Choosing moments to bound the energy of a truncated tetrahedron in the Hubbard model

The 12 sites have one orbital each, and the 18 bonds are 1–2–…–12, 1–3, 1–10, 2–7, 4–12, 5–12, 6–8 and 9–11. The Hamiltonian is H = −t Σ hᵢⱼ + U Σ nᵢ↑nᵢ↓, where hᵢⱼ = Σσ (c†ᵢσ cⱼσ + h.c.) hops along a bond. Here t = 1 and U = 8, so energies are in units of t.

E₀ is the lowest energy of this finite lattice model with eight electrons. Which of 11 families of constraints raise a lower bound on it most cheaply?

Bounds are rounded outwards (lower ones down, upper ones up, after a tiny safety margin that can shift even round values), and in the table of candidates, shares between 1.5% and 2% are rounded down. Unless stated otherwise, gaps and percentages come from the printed numbers.

The one-electron levels are −3, −2 (three times), 0 (twice), 1 (three times) and 2 (three times), so eight free electrons close a shell below a gap of 2.000, at a total of −18.00. With the interaction, the best determinant found, which breaks spin symmetry with |n↑ − n↓| up to 0.77, gives E₀ ≤ −8.988, and a Lanczos vector of spin 0 over 245,025 determinants gives E₀ ≤ −12.510. Their difference, 3.522, serves as the correlation energy.

A ground state makes the matrix ⟨A†B⟩ positive semidefinite for A, B in any list of operators, and has ⟨A†(Σnᵢ − 8)⟩ = 0, so the least ⟨H⟩ under these conditions is a lower bound. The first list has 1, cᵢσ, nᵢ, nᵢ↑nᵢ↓, cᵢ↑cᵢ↓, the spins Sᵢ and their adjoints. Averaging over spin rotations and the 24 permutations of the sites that preserve H leaves 33 unknown moments, and the bound is −18.001, which up to rounding is no better than dropping the interaction. No state has the optimal moments found. They make site 1 empty, single and double with probabilities p₀ = 0.333, p₁ = 0.667 and p₂ = 0.000, for which Cauchy–Schwarz limits √(⟨h₁₂⟩² + ⟨h₁₃⟩² + ⟨h₁,₁₀⟩²) to √(8p₁)(√p₀ + √p₂) = 1.33, yet they have √(1.167² + 1.167² + 0.667²) = 1.78.

At site 1 the equations of motion are
  [c₁↑, H] = −c₂↑ − c₃↑ − c₁₀↑ + 8n₁↓c₁↑,
  [n₁↓c₁↑, H] = 8n₁↓c₁↑ − (n₁↓c₂↑ − S⁻₁c₂↓ + c†₂↓c₁↑c₁↓) − (n₁↓c₃↑ − S⁻₁c₃↓ + c†₃↓c₁↑c₁↓) − (n₁↓c₁₀↑ − S⁻₁c₁₀↓ + c†₁₀↓c₁↑c₁↓).
They suggest some of these 11 candidates, each taken together with adjoints, spin-rotated images and i ↔ j:
- Hubbard operators: nᵢ↓cᵢ↑ on the 12 sites
- bond hops: c†ᵢσ cⱼσ′ on the 18 bonds
- bond pairs: cᵢσ cⱼσ′ on the 18 bonds
- spin-dressed electrons: Sᶻᵢcⱼ↑ + S⁻ᵢcⱼ↓ on the 18 bonds
- pair-dressed holes: c†ⱼ↓cᵢ↑cᵢ↓ on the 18 bonds
- exchange operators: Sᵢ·Sⱼ on the 18 bonds
- spin-dressed Hubbard operators: Sᶻᵢ(nⱼ↓ − ½)cⱼ↑ + S⁻ᵢ(nⱼ↑ − ½)cⱼ↓ on the 18 bonds
- distant spin dressings: Sᶻᵢcₖ↑ + S⁻ᵢcₖ↓ on the 24 pairs i, k two bonds apart
- distant pair dressings: c†ₖ↓cᵢ↑cᵢ↓ on the 24 pairs i, k two bonds apart
- two-site density matrices: ρ ⪰ 0 on the 18 bonds
- three-site density matrices: ρ ⪰ 0 on the 28 connected triples

Each round tries every candidate left. The table gives the share of the remaining gap that it closes, and in brackets the moments that it adds. Of those that close at least 2% and a third of the round's largest share, the best per added moment is kept. A row ends when its family is kept. We stop after six rounds. Figures for sets whose bounds aren't printed use unrounded values.

candidate | round 1 | round 2 | round 3 | round 4 | round 5 | round 6
Hubbard operators | 77% (11)
bond hops | 60% (65) | 1% (63) | 3% (58) | 9% (58) | 1% (50) | 3% (45)
bond pairs | 16% (31) | 0% (29) | 0% (27) | 0% (27) | 0.2% (22) | 0% (22)
spin-dressed electrons | 0% (49) | 65% (59)
pair-dressed holes | 52% (46) | 15% (59) | 10% (98) | 7% (140) | 7% (122) | 10% (170)
exchange operators | 0% (28) | 0% (28) | <0.1% (27) | 1.7% (25) | 0% (21) | 0% (20)
spin-dressed Hubbard operators | 0% (53) | 35% (59) | 32% (94)
distant spin dressings | 0% (76) | 30% (91) | 24% (148) | 25% (205) | 22% (197)
distant pair dressings | 0.2% (73) | 3% (91) | 4% (146) | 6% (196) | 3% (188) | 4% (249)
two-site density matrices | 27% (4) | 7% (0) | 3% (0) | 7% (0) | 0% (0) | 0% (0)
three-site density matrices | 64% (95) | 23% (88) | 13% (73) | 23% (62)

round | added | moments | largest block | seconds for the kept set | E₀ ≥ | gap/correlation energy
1 | Hubbard operators | 44 | 6 | 0.03 | −13.784 | 36%
2 | spin-dressed electrons | 103 | 15 | 0.07 | −12.954 | 13%
3 | spin-dressed Hubbard operators | 197 | 24 | 0.2 | −12.811 | 8.5%
4 | three-site density matrices | 259 | 24 | 0.4 | −12.742 | 6.6%
5 | distant spin dressings | 456 | 36 | 0.8 | −12.691 | 5.1%
6 | pair-dressed holes | 626 | 45 | 1.9 | −12.672 | 4.6%

The spin-dressed electrons work together with the Hubbard operators: they raise the bound by under 0.001 in round 1, but by 0.830 in round 2. Once the Hubbard operators are in, the gain from three-site density matrices falls from 3.520 to 0.293. Leaving one family out of the final set multiplies its gap by 2.7 (Hubbard operators), 2.5 (spin-dressed electrons), 1.62 (spin-dressed Hubbard operators), 1.30 (three-site density matrices), 1.33 (distant spin dressings) and 1.12 (pair-dressed holes).

Here are some uncertified moments of the optima found, beside the symmetry-averaged trial state's. Spin correlations are left out where the energy needn't fix them yet.

moment | round 1 | round 2 | round 6 | trial state
⟨n₁↑n₁↓⟩ | 0.014 | 0.021 | 0.024 | 0.025
⟨h₁₂⟩ | 0.873 | 0.936 | 0.952 | 0.980
⟨h₁,₁₀⟩ | 0.776 | 0.624 | 0.585 | 0.525
⟨S₁·S₂⟩ | – | −0.190 | −0.191 | −0.197
⟨S₁·S₁₀⟩ | – | −0.039 | −0.047 | −0.044

The mean occupations per one-electron orbital, each rounded on its own, are:

level | round 1 | round 2 | round 6 | trial state
−3.000 | 1.815 | 1.816 | 1.794 | 1.792
−2.000 | 1.625 | 1.703 | 1.726 | 1.744
0.000 | 0.619 | 0.291 | 0.244 | 0.170
1.000 | 0.024 | 0.100 | 0.094 | 0.114
2.000 | 0.000 | 0.065 | 0.086 | 0.097

With the multipliers checked in interval arithmetic, the families kept give −12.672 ≤ E₀ ≤ −12.510. For other values of U, here is the bracket with the first list and Hubbard operators, and the share of it that one more family closes.

U | −8 | −2 | 1 | 2 | 4 | 16
E₀ ≤ | −37.336 | −21.177 | −16.780 | −15.770 | −14.255 | −11.078
E₀ ≥ | −38.370 | −21.417 | −16.838 | −15.972 | −14.850 | −13.023
bond hops | 0% | 0% | 0% | 0% | 0% | 2%
bond pairs | 0% | 0% | 0% | 0% | 0% | 0%
spin-dressed electrons | 12% | 42% | 62% | 64% | 66% | 65%
pair-dressed holes | 19% | 29% | 27% | 26% | 22% | 8%
exchange operators | 0% | 0% | 0% | 0% | 0% | 0%
spin-dressed Hubbard operators | 8% | 17% | 26% | 29% | 32% | 44%
distant spin dressings | 5% | 28% | 32% | 33% | 33% | 22%
distant pair dressings | 6% | 12% | 9% | 8% | 6% | 1%
two-site density matrices | 0% | 0% | 0% | 0% | 1% | 14%
three-site density matrices | 1% | 10% | 11% | 12% | 16% | 31%